The one-dimensional exponential model of H₅²⁺

Three electrons on a continuous line repel by w(r) = exp(−r/3), in atomic units. Fixed nuclei of charges 1, 1, 1, 1 and 1 at x = −5, −2.5, −1, 3 and 5 attract each with v(x) = −exp(−|x + 5|/3) − exp(−|x + 2.5|/3) − exp(−|x + 1|/3) − exp(−|x − 3|/3) − exp(−|x − 5|/3). E is the lowest doublet, and E′ the second doublet. Nuclear repulsion is not included.

Bounds, including those on v, orbital energies and Onsager's cost, are rounded outwards (lower ones down, upper ones up). Gaps and the percentage recovered come from the printed numbers.

Cutting the line at ±12 with Neumann conditions can only lower E, and v ≥ −0.175 outside. With one, two or three electrons out there, their repulsion dropped and the rest bounded as below, the energy is at least −3.574 − 0.175 = −3.749, −2.038 − 2 × 0.175 = −2.388 or −3 × 0.175 = −0.525. So a lower bound for |x| < 12 holds on the whole line, up to −3.749.

At the nuclei, v(−5) = −1 − exp(−5/6) − exp(−4/3) − exp(−8/3) − exp(−10/3) = −1.803, v(−2.5) = −exp(−5/6) − 1 − exp(−0.5) − exp(−11/6) − exp(−2.5) = −2.283, v(−1) = −exp(−4/3) − exp(−0.5) − 1 − exp(−4/3) − exp(−2) = −2.269, v(3) = −exp(−8/3) − exp(−11/6) − exp(−4/3) − 1 − exp(−2/3) = −2.006 and v(5) = −exp(−10/3) − exp(−2.5) − exp(−2) − exp(−2/3) − 1 = −1.767. Inside the cuts, orbitals 1 to 4 have energies of at least −2.038, −1.749, −1.623, −1.388. Dropping w gives E ≥ −2 × 2.038 − 1.749 = −5.825.

Onsager: w is positive definite, so the three electrons with countercharges 0.4, 0.7, 0.6, 0.6 and 0.4 at −5, −2.5, −1, 3 and 5 have energy ≥ 0, self-terms included. In place of their repulsion, v becomes −0.6 exp(−|x + 5|/3) − 0.3 exp(−|x + 2.5|/3) − 0.4 exp(−|x + 1|/3) − 0.4 exp(−|x − 3|/3) − 0.6 exp(−|x − 5|/3), at a cost of ½(3 + 0.4² + 0.7² + 0.6² + 0.6² + 0.4²)w(0) + 0.42w(1.5) + 0.24w(2) + 0.28w(2.5) + 0.6w(4) + 0.42w(5.5) + 0.24w(6) + 0.28w(7.5) + 0.24w(8) + 0.16w(10) ≤ 3.068. The new levels inside the cuts give E ≥ −2 × 0.820 − 0.754 − 3.068 = −5.462, recovering 35% of w's effect (about 1.03).

A preliminary trial state gives E ≤ −4.79. Bazley's inequality w ≥ P[P(w + c)⁻¹P]⁻¹P − c holds for any projection P and shift c > 0. If P keeps the orbital products with energy under the cutoff −4.79 + 3c, all others stay at or above −4.79, and a finite matrix gives the bound. Projected singly, the pairs in the orbitals (1,1,2), even or odd under exchange, would trade means for harmonic means:
pair | number | ⟨w⟩ | 1/⟨1/(w + 0.1)⟩ − 0.1
(1,1) even | 1 | 0.675 | 0.611
(1,2) odd | 1.5 | 0.333 − 0.046 ≈ 0.287 | 0.231
(1,2) even | 0.5 | 0.333 + 0.046 ≈ 0.379 | 0.272
First order is about −5.825 + 0.675 + 1.5 × 0.287 + 0.5 × 0.379 ≈ −4.530. The cutoff −4.49 keeps 38 doublets and gives −4.800. The best trial state's main configurations in the first eight orbitals have these uncertified weights.
orbitals | energy | in that matrix's lowest state | in the best trial state
(1,1,2) | −2 × 2.038 − 1.749 = −5.825 | 0.5542 | 0.5483
(1,1,3) | −2 × 2.038 − 1.623 = −5.699 | 0.1931 | 0.1901
(1,1,4) | −2 × 2.038 − 1.388 = −5.464 | 0.0772 | 0.0765
(1,2,3) | −2.038 − 1.749 − 1.623 = −5.410 | 0.0729 | 0.0735
(1,2,4) | −2.038 − 1.749 − 1.388 = −5.175 | 0.0215 | 0.0238
(1,3,4) | −2.038 − 1.623 − 1.388 = −5.049 | 0.0187 | 0.0199
(2,3,3) | −1.749 − 2 × 1.623 = −4.995 | 0.0115 | 0.0128
all others | – | 0.0509 | 0.0551

Rayleigh–Ritz with walls at ±12 gives upper bounds, and gaps are relative to w's effect, 1.03.
c | cutoff | Neumann states | lower | upper | gap | time
0.1 | −4.49 | 38 | −4.7999 | −4.7952 | 0.46% | 50 ms
0.3 | −3.89 | 95 | −4.7986 | −4.7970 | 0.16% | 70 ms
0.7 | −2.69 | 347 | −4.79793 | −4.79735 | 0.056% | 0.13 s
1.5 | −0.29 | 1511 | −4.79764 | −4.79746 | 0.017% | 1.6 s
With fewer states, Neumann cuts at ±6 give −4.879 inside but only −4.900 outside, and walls there give −4.729. Neumann cuts at ±8 give −4.800 inside and −4.239 outside, and walls there give −4.796. Altogether −4.79764 ≤ E ≤ −4.79746.

The same method encloses the other state.
state | bound without w (inside the cuts) | main orbitals and weight | lower | upper | minus E
second doublet | −5.699 | (1,2,2), 36% | −4.654419 | −4.654333 | [0.143041, 0.143307]

Moving the five nuclei gives:
spacings | nuclear repulsion | that plus E | E′ − E
1.5, 0.5, 3, 1 | 4.1732 | [−1.92412, −1.92348] | [0.26403, 0.26513]
2, 1, 3.5, 1.5 | 3.2471 | [−2.13803, −2.13755] | [0.20710, 0.20779]
2.5, 1.5, 4, 2 | 2.564198 | [−2.23345, −2.23326] | [0.143041, 0.143307]
3, 2, 4.5, 2.5 | 2.0497 | [−2.26592, −2.26555] | [0.08707, 0.08754]
4, 3, 5.5, 3.5 | 1.3470 | [−2.24659, −2.24643] | [0.02434, 0.02456]
So along this path the total has a local minimum between (2.5, 1.5, 4, 2) and (4, 3, 5.5, 3.5).